Ising model on the trillium lattice, with J₁, J₂, J₄, J₅ and h

The infinite trillium lattice has sites (2,1,−1), (0,0,0), (−1,2,1), (1,−1,2), repeated with periods (4,0,0), (0,4,0) and (0,0,4), with metric R² = x² + y² + z². Each site has a spin σ = ±1, and H = Σ J σᵢσⱼ − Σ h σᵢ, counting each pair once, with couplings labelled by symmetry class.

class | R² | example | pairs per site
1 | 6 | (2,1,−1) to (0,0,0) | 3
2 | 14 | (0,0,0) to (3,2,1) | 6
4 | 22 | (0,0,0) to (−3,3,2) | 3
5 | 30 | (0,0,0) to (−5,2,1) | 6

Bound the ground-state energy per site, E₀, for (J₁, J₂, J₄, J₅, h) = (4, 3, 3, 1, 22), (−3, 1, −1, −1, 3) and (−3, 1, 2, 1, 1).

With spatial averages M = ⟨σ⟩ and C = ⟨σᵢσⱼ⟩, the energy per site is E = 3J₁C₁ + 6J₂C₂ + 3J₄C₄ + 6J₅C₅ − hM. An inequality that holds in every state of a small cluster can be averaged over all the cluster's symmetry images. That makes it a linear constraint on these moments in any configuration, periodic or not. Below, a, b, c, … are the values on a cluster's sites, in order, and brackets give the classes of their pairs. Each step adds a constraint that the last optimum violates, and minimizes E again. The steps were picked from a wider search, with the final certificate known.

For (4, 3, 3, 1, 22), E = −22M + 12C₁ + 18C₂ + 9C₄ + 6C₅. Term by term, E ≥ −67 at the moments (M, C₁, C₂, C₄, C₅) = (1, −1, −1, −1, −1).
On the pair a (0,0,0), b (−3,3,2) [in class 4], L₁ = ⟨(1−a)(1−b)⟩ = 1 − 2M + C₄ ≥ 0. It was −2 at the last optimum; now linear programming gives E ≥ −49 at (1, −1, −1, 1, −1).
On (0,0,0), (−5,2,1) [in class 5], L₂ = ⟨(1−a)(1−b)⟩ = 1 − 2M + C₅ ≥ 0. It was −2; now E ≥ −45 at (0, −1, −1, −1, −1).
On the equilateral triangle a (1,3,−2), b (0,0,0), c (3,2,1) [all pairs in class 2], ⟨(a+b+c)²⟩ = 3 + 6C₂ ≥ 1, as the sum is odd, so L₃ = 1 + 3C₂ ≥ 0. It was −2; now E ≥ −33 at (0, −1, −1/3, −1, −1).
On (−2,1,−1), (0,0,0), (−1,2,1) [all pairs in class 1], (a+b+c)² ≥ 1 gives L₄ = 1 + 3C₁ ≥ 0. It was −2; now E ≥ −25 at (0, −1/3, −1/3, −1, −1).
On (1,−1,−2), (0,0,0), (3,2,1) [ab in class 1; bc in 2; ac in 4], (a+b+c)² ≥ 1 gives L₅ = 1 + C₁ + C₂ + C₄ ≥ 0. It was −2/3; now E ≥ −67/3 at (1/3, −1/3, −1/3, −1/3, −1/3).
On the tetrahedron a (−2,1,−1), b (0,4,0), c (3,2,1), d (1,−1,2) [ab, bc, cd in 2; ad in 4; ac, bd in 5], ⟨(a+b+c+d−1)²⟩ = 5 − 8M + 6C₂ + 2C₄ + 4C₅ ≥ 1, so L₆ = 2 − 4M + 3C₂ + C₄ + 2C₅ ≥ 0. It was −4/3; now E ≥ −55/3 at (1/3, −1/3, −1/3, −1/3, 1/3).
On the tetrahedron a (−2,1,−1), b (0,0,0), c (−1,2,1), d (1,−1,2) [ab, ac, bc, bd in 1; cd in 2; ad in 4], ⟨(a+b+c+d−1)²⟩ = 5 − 8M + 8C₁ + 2C₂ + 2C₄ ≥ 1, so L₇ = 2 − 4M + 4C₁ + C₂ + C₄ ≥ 0. It was −4/3; now E ≥ −77/5 at (1/5, −1/15, −1/3, −3/5, 1/5).
The certificate is E + 77/5 = (3/5)L₁ + (6/5)L₃ + (16/5)L₅ + 3L₆ + (11/5)L₇, in which no term is negative. From above, a search of periodic cells suggests σ = −1 only where z ≡ 0, 1 mod 5 (20-site cell). Per cell 32 of 60, 80 of 120, 48 of 60 and 48 of 120 pairs are antiparallel, which matches the optimum, so E₀ = −77/5.
Relative to the ordering energy (a uniformly random configuration’s energy minus this one’s), 77/5, the gap went 335%, 218%, 192%, 114%, 62%, 45%, 19%, 0, and dropping one constraint reopens it to 3.9% (L₁), 14% (L₃), 13% (L₅), 31% (L₆) or 19% (L₇). For general couplings the multipliers are (12J₄ + 3h − 12J₁ − 48J₅)/10 on L₁, (20J₂ + h − 4J₁ − 6J₄ − 36J₅)/10 on L₃, (3J₁ + 12J₄ + 12J₅ − 2h)/5 on L₅, 3J₅ on L₆ and (6J₁ − 6J₄ − 6J₅ + h)/10 on L₇. Varying h alone, the proof holds for 20 ≤ h ≤ 30. Below 20 the structure is beaten by σ = −1 only where x ≡ 1 mod 2 (4-site cell), with moments (0, −1/3, −1/3, −1/3, −1/3).

For (−3, 1, −1, −1, 3), E = −3M − 9C₁ + 6C₂ − 3C₄ − 6C₅. With L₁ to L₇, E ≥ −23 at (1, 1, −1/3, 1, 1).
On (0,0,0), (3,2,1) [in class 2], L₈ = ⟨(1−a)(1−b)⟩ = 1 − 2M + C₂ ≥ 0. It was −4/3; now E ≥ −21 at (1/3, 1, −1/3, 1, 1).
On the sites of L₅, (b+c−a)² ≥ 1 gives L₉ = 1 − C₁ + C₂ − C₄ ≥ 0. It was −4/3; now E ≥ −17 at (1/3, 1, −1/3, −1/3, 1).
On (4,0,0), (−1,−2,1), (1,3,2) [ac in 4; ab, bc in 5], (a−b+c)² ≥ 1 gives L₁₀ = 1 + C₄ − 2C₅ ≥ 0. It was −4/3; now E ≥ −15 at (1, 1, 1, 1, 1).
The certificate is E + 15 = (3/2)L₈ + (9/2)L₉ + (3/2)L₁₀ + (9/2)(1 − C₁) + 3(1 − C₅). Take σ = +1 everywhere. Per cell 0 of 12, 0 of 24, 0 of 12 and 0 of 24 pairs are antiparallel, which matches the optimum, so E₀ = −15.
Relative to the ordering energy, 15, the gap went 53%, 40%, 13%, 0, and dropping one constraint reopens it to 40% (L₉) or 13% (L₁₀). Dropping just L₈ costs nothing. For general couplings the multipliers are h/2 on L₈, (12J₂ − h)/2 on L₉, (12J₂ + 6J₄ − h)/2 on L₁₀, (h − 6J₁ − 12J₂)/2 on (1 − C₁) and h − 12J₂ − 6J₄ − 6J₅ on (1 − C₅). Varying J₄ alone, the proof holds for −3/2 ≤ J₄ ≤ −1/2.

For (−3, 1, 2, 1, 1), E = −M − 9C₁ + 6C₂ + 6C₄ + 6C₅. With L₁ to L₁₀, E ≥ −45/2 at (−1/2, 1, −1/3, −1, −1).
On (2,1,−1), (0,0,0), (−1,−2,1) [ab, bc in 1; ac in 4], (a−b+c)² ≥ 1 gives L₁₁ = 1 − 2C₁ + C₄ ≥ 0. It was −2; now E ≥ −119/9 at (−4/9, 1/9, −1/3, −7/9, −1).
On a (1,−1,−2), b (0,0,0), c (4,0,0), d (−1,−2,1), e (−1,2,1) [ab, bd, be in 1; ac, ad in 2; bc, de in a further class 3, with R² = 16; ae in 4; cd, ce in 5], ⟨(a−b+c+d+e)²⟩ = 5 − 6C₁ + 4C₂ + 2C₄ + 4C₅ ≥ 1, so L₁₂ = 2 − 3C₁ + 2C₂ + C₄ + 2C₅ ≥ 0. It was −16/9; now E ≥ −9 at (0, 0, 0, −1, −1/2).
On a (1,−1,−2), b (0,0,0), c (4,0,0), d (−1,−2,1), e (−1,2,1), f (2,1,3) [ab, bd, be in 1; ac, ad, bf, cf, ef in 2; bc, de in 3; ae, df in 4; af, cd, ce in 5], ⟨(2a−b+c+d+e+f)²⟩ = 9 − 8C₁ + 10C₂ + 6C₄ + 8C₅ ≥ 1, so L₁₃ = 4 − 4C₁ + 5C₂ + 3C₄ + 4C₅ ≥ 0. It was −1; now E ≥ −42/5 at (0, 0, 3/5, −1, −1).
On the sites of L₁₃, ⟨(a−b+c+d+e+f−1)²⟩ = 7 − 8M − 6C₁ + 6C₂ + 4C₄ + 6C₅ ≥ 1, so L₁₄ = 3 − 4M − 3C₁ + 3C₂ + 2C₄ + 3C₅ ≥ 0. It was −1/5; now E ≥ −167/20 at (−1/20, 0, 3/5, −1, −1).
On a cluster of 10 sites, optimized weights (not listed), checked on all 2¹⁰ states, give L₁₅ = 40 − 36C₁ + 33C₂ + 35C₄ + 44C₅ ≥ 0. It was −96/5; now E ≥ −737/100 at (1/20, 7/25, −3/25, −11/25, −6/25).
The certificate is E + 737/100 = (317/200)L₁₁ + (13/50)L₁₂ + (473/800)L₁₃ + (1/4)L₁₄ + (43/800)L₁₅. Take σ = −1 only where z ≡ 0, 1, 2 mod 6 (12-site cell). Per cell 16 of 36, 48 of 72, 32 of 36 and 32 of 72 pairs are antiparallel, and the moments are (0, 1/9, −1/3, −7/9, 1/9), so −737/100 ≤ E₀ ≤ −7. The gap, (13/50)·(4/9) + (1/4)·(4/9) + (43/800)·(8/3) = 37/100, comes from L₁₂ = 4/9, L₁₄ = 4/9 and L₁₅ = 8/3. The search did not close it.
Relative to the ordering energy, 7, the gap went 221%, 89%, 29%, 20%, 19%, 5.3%, and dropping one constraint widens it to 29% (L₁₁), 8.9% (L₁₂), 8.5% (L₁₃), 7.1% (L₁₄) or 19% (L₁₅). The simpler choice of σ = −1 only where y + z ≡ 0, 1, 7 mod 8 (8-site cell) has moments (0, 1/3, −1/3, 1/3, −1/3), so the certificate's nonzero terms are L₁₁ = 2/3, L₁₃ = 2/3, L₁₄ = 2/3 and L₁₅ = 14, and it lies (317/200)·(2/3) + (473/800)·(2/3) + (1/4)·(2/3) + (43/800)·14 = 237/100 above the lower bound.

The searches whose results were kept took 2 s.